Certified correlations of the spin-(3/2, ½, ½) Heisenberg strip of corner-sharing triangles with pendant spins

Each cell n ∈ ℤ has spins aₙ, bₙ and cₙ of lengths 3/2, ½ and ½ (ħ = 1), and

H = Σₙ [aₙ·bₙ + bₙ·aₙ₊₁ + 0.75 aₙ·aₙ₊₁ + bₙ·cₙ].

Bound the mean of O = bₙ·cₙ, averaged over n, in every ground state, and then other correlations.

Bounds, including those on probabilities, are rounded outwards (lower ones down, upper ones up). Widths and probabilities come from the printed bounds.

The spectrum of O runs from −0.75 to 0.25. A matrix-product state of bond dimension χ = 48 has energy at most U = −3.0474 per cell. A ground state of H is a trial state for H + tΣₙO, so if that operator's energy is at least L(t), then t⟨O⟩ ≥ L(t) − U.

For t = −1, that operator is the sum of the translates of

K = a₁·b₁ + b₁·a₂ + 0.75 a₁·a₂.

The cluster also holds c₁, which this operator leaves free but the sectors count. For total spin 0, with a₁ + b₁ of length 1 or 2, the matrix is [[−95/32, −√15/32], [−√15/32, −93/32]]. The lowest sectors of K begin at −3.0625 for total spin 0, −3.0625 for 1 and −2.0625 for 2. So ⟨O⟩ ≤ (−3.0625 + 3.0474)/(−1) ≤ 0.016.

Averaged over translations, any state's density matrix on the consecutive sites a₁, b₁, c₁, a₂, b₂, c₂, a₃, b₃, c₃ (written a₁…c₃) has equal marginals on its first and last six spins. Minimizing the energy over all such matrices, at round values of t picked with hindsight from the optimization below, gives:

t | L(t) | ⟨O⟩
−1 | −2.602 | ≤ −0.445
−0.5 | −2.795 | ≤ −0.504
−0.2 | −2.9969 | ≤ −0.252
5 | −6.799 | ≥ −0.751
10 | −10.530 | ≥ −0.749
20 | −18.017 | ≥ −0.749

With t optimized for each side, and shown rounded, the interval closes as follows. Each row rests on separate certificates, which are not printed. At infinite t, H drops out, which leaves a bound on O alone, such as an end of its spectrum. Widths are fractions of the operator's spectral range.

best cluster tried of each length, by L(0) | L(0) | best t (lower, upper) | ⟨O⟩ | width | time
a₁…a₂ | −3.563 | ∞, −1.0 | −0.75 to 0.016 | 77% | 0.1 s
a₁…b₂ | −3.563 | ∞, −1.004 | −0.75 to 0.016 | 77% | 0.1 s
a₁…c₂ | −3.563 | ∞, −1.0404 | −0.75 to 0.015 | 77% | 0.2 s
a₁…a₃ | −3.180 | 13, −0.88 | −0.749 to −0.447 | 30% | 0.5 s
c₁…a₄ | −3.166 | 12, −0.798 | −0.749 to −0.471 | 28% | 0.9 s
a₁…c₃ | −3.136 | 11, −0.686 | −0.749 to −0.535 | 21% | 4 s

Without any U, a₁…c₃ allows −0.75 to 0.25; with U = −2.104 (χ = 1), −0.75 to 0.25; with U = −2.631 (χ = 2), −0.75 to −0.030; with U = −2.956 (χ = 4), −0.75 to −0.408; with U = −3.024 (χ = 8), −0.75 to −0.501.

The same method bounds other means. The last two columns, from the density matrix that gives L(0) and from the trial state, are uncertified.

operator | spectral range | proved on a₁…c₃ | width | at L(0) | trial state
aₙ·bₙ | 2 | −0.705 to 0.417 | 56% | −0.086 | −0.194
aₙ·aₙ₊₁ | 6 | −2.995 to −2.491 | 8.4% | −2.856 | −2.644
bₙ·cₙ | 1 | −0.749 to −0.535 | 21% | −0.699 | −0.676
cₙ·aₙ₊₁ | 2 | −0.396 to 0.611 | 50% | 0.177 | 0.158
aₙ·cₙ | 2 | −0.488 to 0.557 | 52% | 0.066 | 0.158
cₙ·bₙ₊₁ | 1 | −0.205 to 0.174 | 38% | 0.009 | 0.009
bₙ·bₙ₊₁ | 1 | −0.200 to 0.155 | 36% | −0.002 | −0.002
cₙ·cₙ₊₁ | 1 | −0.241 to 0.164 | 41% | −0.013 | −0.016
aₙ·bₙ₊₁ | 2 | −0.411 to 0.484 | 45% | 0.072 | 0.159

These averages over n have consequences. The spins aₙ and bₙ add up to 1 with mean probability 16.6 to 72.8%. The spins aₙ and aₙ₊₁ are entangled for at least some n, as −2.491 < −2.25, the limit for separable states. The spins bₙ and cₙ are entangled for at least some n, as −0.535 < −0.25, and form a singlet with mean probability 78.5 to 99.9%. The signs of ⟨aₙ·bₙ⟩, ⟨cₙ·aₙ₊₁⟩, ⟨aₙ·cₙ⟩, ⟨cₙ·bₙ₊₁⟩, ⟨bₙ·bₙ₊₁⟩, ⟨cₙ·cₙ₊₁⟩ and ⟨aₙ·bₙ₊₁⟩ stay open.